Exactly solvable pieces for the spin-1/2 Heisenberg model on a partly bond-decorated CdSO₄ net, J = (2/3, 1)

Spins 1/2 sit on the infinite CdSO₄ net with an extra site on each bond of one kind. Its 3D cell has four sites (A1, A2, B1, B2), and A1(1,0,0) is A1 shifted by (1,0,0) cells. Each cell's six bonds form two symmetry classes:
class 1, J₁ = 2/3: A1–A1(1,0,0), A2–A2(0,1,0) (original bonds, making chains)
class 2, J₂ = 1: A1–B1, A1–B2, A2–B1, A2–B2(0,0,−1) (making chains)
H = Σ J Sᵢ·Sⱼ counts each bond once, with ħ = 1. Bound the ground-state energy per site, e.

Decimal bounds are rounded outwards (lower ones down, upper ones up). Gaps and percentages come from the printed numbers.

Let cₖ be the mean of ⟨S·S⟩ over class k. The classes have 1/2 and 1 bonds per site, so e = (1/3)c₁ + c₂. An operator inequality on a small piece, averaged over its symmetry copies, constrains c₁ and c₂ in any state. Minimizing e under such constraints gives a lower bound. A piece's sites are numbered as listed, and a sum of spins shares its letter with its quantum number.

Single bonds allow −3/4 ≤ c₁, c₂ ≤ 1/4, so e ≥ −1, with the optimum c = (−3/4, −3/4).

Stars.
(a) On the two-arm star {A1, B1, B2}, K = S₂+S₃ and T = S₁+K give S₁·K = (1/2)T(T+1) − (1/2)K(K+1) − 3/8, with minimum −1 at (K, T) = (1, 1/2) (next 0 at (0, 1/2), then 1/2 at (1, 3/2)). Its two bonds of class 2 give 2c₂ ≥ −1, which the last optimum's −3/2 violates.
(b) On the three-arm star {A1, B1, B2, A1(1,0,0)}, K = S₂+S₃+S₄ and T = S₁+K give S₁·K = (1/2)T(T+1) − (1/2)K(K+1) − 3/8, with minimum −5/4 at (K, T) = (3/2, 1) (next −3/4 at (1/2, 0), then 1/4 at (1/2, 1)). Its bonds 1–4 (class 1) and 1–2, 1–3 (class 2) give c₁ + 2c₂ ≥ −5/4, which the last optimum's −9/4 violates.
By (a) and (b), e = (1/6)(2c₂) + (1/3)(c₁ + 2c₂) ≥ −1/6 − 5/12 = −7/12, now at c = (−1/4, −1/2).

Trial states give upper bounds.
Put B1 and B2 down and A1 and A2 up, reversing with each step along the first or second axis. Then 2 of 2 and 4 of 4 bonds are antiparallel, so c = (−1/4, −1/4) and e ≤ −1/3 < −0.3333.
On each antiparallel bond of class 2, with i up and j down, now apply exp(−2iθ SˣᵢSʸⱼ), and write s = sin θ, u = cos θ. These gates commute, and a partner of spin S shortens a site's mean spin by u^(2S). Summing 2S over a site's partners gives m = 2. With g = uᵐ⁻¹, a gated bond's ⟨S·S⟩ is multiplied by gᵢgⱼ + s(gᵢ + gⱼ), and any other's by u^(2S) for each partner that its ends don't share:
  c₁ = −(1/4)u⁴
  c₂ = −(1/4)u² − (1/2)su
At s = 0.44, c ≈ (−0.16257, −0.39916) and e ≤ −0.4533.
Or isolate the bonds {A1, B2} and {A2, B1}, repeated in every cell. Rotation-averaged ground states make all other bonds vanish. So e ≤ (−2 × 3/4)/4 = −3/8 = −0.375.

Each row keeps the pieces above it, except in the last column. Gaps run from the exact fractions above to the −0.4533 of the gated state, relative to its magnitude.
pieces added | inequalities kept for these pieces (the strongest for each left side) | e ≥ | gap | e ≥ from these and single bonds
single bonds | 4 | −1.0000 | 121% | −1.0000
stars | 5 | −0.5834 | 29% | −0.5834
Of the inequalities kept in all rows together, three aren't printed above, as no bound in the table needs them.

So −0.5834 ≤ e ≤ −0.4533. The gated state leaves slack 0.2017 in (a) and 0.2891 in (b). Multiplied by 1/6 and 1/3, that is 26% and 74% of the gap of 0.1301. With e ≤ −0.4533, the inequalities above force c₁ ≤ 0.141; −0.500 ≤ c₂ ≤ −0.203.